A band-filling lower bound for the Kondo lattice model on the simple hexagonal lattice at n = 1

Spin-½ electrons move on an infinite three-dimensional lattice. Each site i also has a localized spin ½, labelled i′. The bond vectors, in the lattice basis, are of two types:
  α: (1,0,0), (0,1,0), (1,1,0), with t = 1
  β (between layers): (0,0,1), with t = 0.25
Each site has eight bonds.

  H = −Σ_bonds t T_ij + Σ_sites J_K S_i·S_i′,

with T_ij = Σ_σ (c†_iσ c_jσ + h.c.), n_i = n_i↑ + n_i↓ and S_i the spin at i. Here J_K = 1. There is n = 1 electron per site, and e is the ground-state energy per site. How well does Pauli's principle for composite fermions bound e?

Bounds are rounded outwards (lower ones down, upper ones up). Gaps and percentages come from the printed numbers.

All sites are equivalent, so a ground state averaged over lattice symmetries and spin rotations has ⟨n_iσ⟩ = 1/2. Let F_i = (S_i′·σ)c_i, with σ the Pauli matrices, and y = S_i·S_i′. Summed over spin, c†F = 2y and F†F = (3/4)n_i − 2y. The mean anticommutators are 1 for c and 3/4 − 2⟨y⟩ for F, with no cross term, and ⟨y⟩ ≥ −3/4 makes the latter at most 9/4. For any μ and λ, H − (μ − 3λ/4)N is a quadratic form in (c, F), and each level ε of the hopping matrix gives it the block [[ε − μ, 0.25 + λ/2], [0.25 + λ/2, λ]]. Since 0 ≤ A†A ≤ {A, A†} for any sum A of these operators, the matching block of occupations lies between 0 and diag(1, 9/4). Its least energy f is the sum of the negative eigenvalues of that diagonal matrix times the form's block. They solve E² − τE + D = 0, with τ the product's trace and D its determinant. With both spins,
  e ≥ μ − 0.75λ + 2 avg f(ε),
where avg is the mean over the levels.

The band is ε = −2 cos k₁ − 2 cos k₂ − 0.5 cos k₃ − 2 cos(k₁ + k₂). Let w sum the products of t over the walks of j steps from the origin to each site. By j:
    1: 1 on (−1,−1,0), (−1,0,0), (0,−1,0), (0,1,0), (1,0,0), (1,1,0); 0.25 on (0,0,−1), (0,0,1). Σw² = 6.125.
    2: 6.125 on (0,0,0); 2 on 12 sites; 1 on 6 sites; 0.5 on 12 sites; 0.0625 on (0,0,−2), (0,0,2). Σw² = 12099/128.
The moment M_j = avg ε^j is (−1)^j w at the start, and M_2j = Σw². These and longer walks give M_1 = 0, M_2 = 6.125, M_3 = −12, M_4 = 12099/128, M_5 = −375, M_6 ≈ 2210.9, M_7 ≈ −11035 and M_8 ≈ 62098. Numbers marked ≈ are rounded from exact fractions, which the later steps use.

A site's |t| add up to 6.5, so x = ε/6.5 lies in [−1, 1], and any polynomial p(x) ≤ f there gives a bound. It suffices that p ≤ 0, p ≤ τ and p² − τp + D ≥ 0, which exact root isolation confirms. The mean of x^j is M_j/6.5^j, shown rounded where it is long.
  μ = −0.1, λ = 0: τ = ε + 0.1, D = −0.140625, p = −4.081x² + 3.124x − 0.653, and −0.1 + 2(−0.653 − 4.081 × 49/338) gives e ≥ −2.5893.
  μ = 0.8, λ = 0.1: τ = ε − 0.575, D = 0.225ε − 0.3825, p = −3.016x⁴ − 6.088x³ − 4.242x² + 5.236x − 1.012, and 0.725 + 2(−1.012 − 4.242 × 49/338 − 6.088 × (−0.043696) − 3.016 × 0.052952) gives e ≥ −2.3163.
  μ = 0.8, λ = 0.1: τ = ε − 0.575, D = 0.225ε − 0.3825, p = 3.719x⁶ + 5.795x⁵ − 1.777x⁴ − 7.456x³ − 4.613x² + 5.324x − 0.994, and 0.725 + 2(−0.994 − 4.613 × 49/338 − 7.456 × (−0.043696) − 1.777 × 0.052952 + 5.795 × (−0.032319) + 3.719 × 0.029314) gives e ≥ −2.2937.
For the last, with each entry rounded from its exact value:
ε | τ | D | roots | f | p
−6.5 | −7.075 | −1.845 | −7.327, 0.252 | −7.327 | −7.328
−4.875 | −5.450 | −1.479 | −5.709, 0.259 | −5.709 | −5.712
−3.25 | −3.825 | −1.114 | −4.097, 0.272 | −4.097 | −4.111
−1.625 | −2.200 | −0.748 | −2.499, 0.299 | −2.499 | −2.509
0 | −0.575 | −0.383 | −0.970, 0.395 | −0.970 | −0.994
1.625 | 1.050 | −0.017 | −0.016, 1.066 | −0.016 | −0.068
3.25 | 2.675 | 0.349 | 0.137, 2.538 | 0 | −0.289
4.875 | 4.300 | 0.714 | 0.173, 4.127 | 0 | −1.266
6.5 | 5.925 | 1.080 | 0.188, 5.737 | 0 | −0.002

Upper bounds come from trial states. Uncorrelated sites, filled at random so as to minimize just the on-site terms, have energy −0.75. A Fermi sea among frozen local spins (hardly any net spin) gives e ≤ −2.0043. Separate rods holding 1/2 of the bonds, in matrix-product states of bond dimension 50, give e ≤ −1.6757. A gap is the distance from a lower bound to −2.0043, relative to the energy −0.75 + 2.0043 = 1.2543 gained over the uncorrelated sites.

Higher degrees use longer walks:
highest degree allowed | μ | λ | lower bound | gap | seconds
2 | −0.1 | 0 | −2.5893 | 47% | 0.2
4 | 0.8 | 0.1 | −2.3163 | 25% | 0.2
6 | 0.8 | 0.1 | −2.2937 | 23% | 0.2
8 | 0.56 | 0.06 | −2.2096 | 16% | 0.3
12 | 0.59 | 0.06 | −2.2003 | 16% | 0.5
16 | 0.61 | 0.04 | −2.1933 | 15% | 0.5
24 | 0.6 | 0.04 | −2.1911 | 15% | 1

Bounding the two parts of H separately gives −2.0109 for the free band (at degree 24) and −0.75 for the on-site term, or −2.7609 together, a gap of 60%. The table's last row closes 75% of that. With λ = 0, which leaves out the identity for F†F, degree 24 gives −2.2177 in place of −2.1911.

Anderson's bound instead spreads one cell of H − μN over equivalent terms of an operator h on the sites 000 001 010 110, numbered from 1, and takes its lowest level over all particle numbers. Sites are named by position, so 100 is the site at (1,0,0). The best weights, at μ = 2.33, round to
  h = −2.15(T_13 + T_14)/2 − 0.85 T_34 − 0.25 T_12 + 0.66 S_1·S_1′ + 0.05 S_2·S_2′ + 0.29(S_3·S_3′ + S_4·S_4′)/2 − 0.79 n_1 + 0.03 n_2 − 1.57(n_3 + n_4)/2.
With 0, 1, 2, … electrons the lowest levels are about 0.00, −3.00, −5.62, −5.765, −5.775, −5.774, −5.64, −5.42, −4.66. The proved minimum gives e ≥ −5.7755 + 2.33 = −3.4455. A separate certificate, not shown, has less rounded coefficients, and its own minimum over all particle numbers gives −3.4440.
Below, J_K varies, and new upper bounds are from mean-field states or uncorrelated sites.
J_K | separate parts | degree 24 | cluster | upper bound
0.25 | −2.1984 | −2.0260 | −3.3169 | −1.9919
0.5 | −2.3859 | −2.0603 | −3.3524 | −1.9944
1 | −2.7609 | −2.1911 | −3.4440 | −2.0043
2 | −3.5109 | −2.5949 | −3.6924 | −2.0439
4 | −5.0109 | −3.6994 | −4.4823 | −3.0000
The cluster never beats the degree-24 bound here.

Result: −2.1911 ≤ e ≤ −2.0043, a gap of 15%. The lower bound comes from band filling at degree 24, by a separate certificate that is not shown.